Counting the levels of OLi¹⁰⁺ under −25/18 at R = 6

An electron in ℝ³ has H = −½Δ − 8/r_A − 3/r_B in atomic units, with A and B fixed 6 apart. How many states, not counting spin, lie below E = −25/18?

Intervals for energies are rounded outwards (lower ends down, upper ends up). The percentage comes from the printed numbers.

The united atom, of charge 11, has n < 33/5 there, or 1 + 4 + 9 + 16 + 25 + 36 = 91 states. The classical phase space holds 75.8. None of this is a proof.

With ξ = (r_A+r_B)/6, η = (r_B−r_A)/6 and axial angular momentum ±m, 2r_Ar_B(H + 25/18) splits into
X = −∂(ξ²−1)∂ + m²/(ξ²−1) + 25(ξ²−1) − 66ξ and Y = −∂(1−η²)∂ + m²/(1−η²) + 25(1−η²) − 30η.
Its positive prefactor keeps the number of negative directions, so each pair of eigenvalues with αᵢ + βⱼ < 0 is one level under −25/18, whose united-atom name has l = j+m and n = i+l+1. On Laguerre and Legendre series X and Y are diagonal plus squares. Dropping all squares gives αᵢ ≥ 10(2i+m+1) − m²/4 − 102.96 and βⱼ ≥ l(l+1) − 30. Keeping the squares among the first N and L coefficients raises these floors, and setting the other coefficients to zero gives ceilings. That brackets the number of levels at each m:
N | L | m=0 | m=1 | m=2 | m=3 | m=4 | m≥5 | states | time
0 | 0 | 0–52 | 0–41 | 0–29 | 0–21 | 0–13 | 0–12 | 0–284 | 1 ms
2 | 3 | 6–45 | 6–34 | 5–24 | 3–14 | 1–7 | 0–1 | 36–205 | 9 ms
3 | 5 | 13–38 | 11–26 | 7–14 | 4–6 | 1–2 | 0 | 59–134 | 10 ms
4 | 7 | 18–30 | 12–19 | 8–9 | 4 | 1 | 0 | 68–96 | 10 ms
5 | 9 | 20–23 | 13–14 | 8 | 4 | 1 | 0 | 72–77 | 20 ms
6 | 12 | 20 | 13 | 8 | 4 | 1 | 0 | 72 | 20 ms

Here are the eigenvalues, each certified to a unit in its last place, and the last β with which each α has a negative sum. All of them grow with m, so the first empty m ends the list.
m = 0: α = −64.6, −53.2, −36.5, −15.9, 7.8, 34.4, …; β = −18.2, 4.0, 22.2, 33.3, 37.2, 46.2, 57.2, 70.6, …. −64.6 pairs up to 57.2 (1sσ to 7iσ); −53.2 pairs up to 46.2 (2sσ to 7hσ); −36.5 pairs up to 33.3 (3sσ to 6fσ); −15.9 pairs up to 4.0 (4sσ, 5pσ); 7.8 pairs up to −18.2 (5sσ).
m = 1: α = −61.03, −46.13, −27.22, −4.93, 20.29, …; β = −6.20, 14.20, 30.04, 38.61, 46.32, 57.37, 70.72, …. −61.03 pairs up to 57.37 (2pπ to 7iπ); −46.13 pairs up to 38.61 (3pπ to 6gπ); −27.22 pairs up to 14.20 (4pπ, 5dπ); −4.93 pairs up to −6.20 (5pπ).
m = 2: α = −56.6, −39.0, −18.1, 5.9, …; β = 6.0, 24.6, 38.1, 47.2, 57.9, …. −56.6 pairs up to 47.2 (3dδ to 6hδ); −39.0 pairs up to 38.1 (4dδ to 6gδ); −18.1 pairs up to 6.0 (5dδ).
m = 3: α = −51.6, −31.8, −9.0, …; β = 18.5, 35.4, 47.8, 58.8, …. −51.6 pairs up to 47.8 (4fφ to 6hφ); −31.8 pairs up to 18.5 (5fφ).
m = 4: α = −46.2, −24.4, …; β = 31.4, 47.0, …. −46.2 pairs up to 31.4 (5gγ).
m = 5: α = −40.5, …; β = 45.0, …. No sum is negative.
That makes exactly 20 + 2×(13 + 8 + 4 + 1) = 72 states.

The last level in is 6gδ, in [−1.4076, −1.4075], and the first out is 7hπ, in [−1.3836, −1.3835]. Phase space was 5.3% too high.

At R = 12, X's last terms become 100(ξ²−1) − 132ξ, and Y's 100(1−η²) − 60η.
m = 0: α = −118.6, −88.2, −52.6, −12.7, 30.7, 77.5, …; β = −38.1, 4.0, 42.1, 75.4, 75.5, 100.9, 103.3, 118.1, 130.7, …. −118.6 pairs up to 118.1 (1sσ to 8kσ); −88.2 pairs up to 75.5 (2sσ to 6gσ); −52.6 pairs up to 42.1 (3sσ to 5dσ); −12.7 pairs up to 4.0 (4sσ, 5pσ); 30.7 pairs up to −38.1 (5sσ).
m = 1: α = −104.8, −71.5, −33.7, 8.1, 53.3, …; β = −16.1, 24.1, 60.0, 90.3, 90.6, 110.0, …. −104.8 pairs up to 90.6 (2pπ to 6hπ); −71.5 pairs up to 60.0 (3pπ to 5fπ); −33.7 pairs up to 24.1 (4pπ, 5dπ); 8.1 pairs up to −16.1 (5pπ).
m = 2: α = −90.5, −54.7, −14.8, 28.8, …; β = 6.0, 44.2, 77.8, 103.9, …. −90.5 pairs up to 77.8 (3dδ to 5gδ); −54.7 pairs up to 44.2 (4dδ, 5fδ); −14.8 pairs up to 6.0 (5dδ).
m = 3: α = −76.0, −37.8, 4.1, …; β = 28.2, 64.4, 95.4, …. −76.0 pairs up to 64.4 (4fφ, 5gφ); −37.8 pairs up to 28.2 (5fφ).
m = 4: α = −61.1, −20.8, …; β = 50.6, 84.6, …. −61.1 pairs up to 50.6 (5gγ).
m = 5: α = −46.1, …; β = 73.1, …. No sum is negative.
That makes exactly 19 + 2×(11 + 6 + 3 + 1) = 61 states. From R = 6, the list gains 8kσ but loses 6hφ, 6hδ, 6gδ, 6gπ, 6fσ, 7iπ and 7hσ.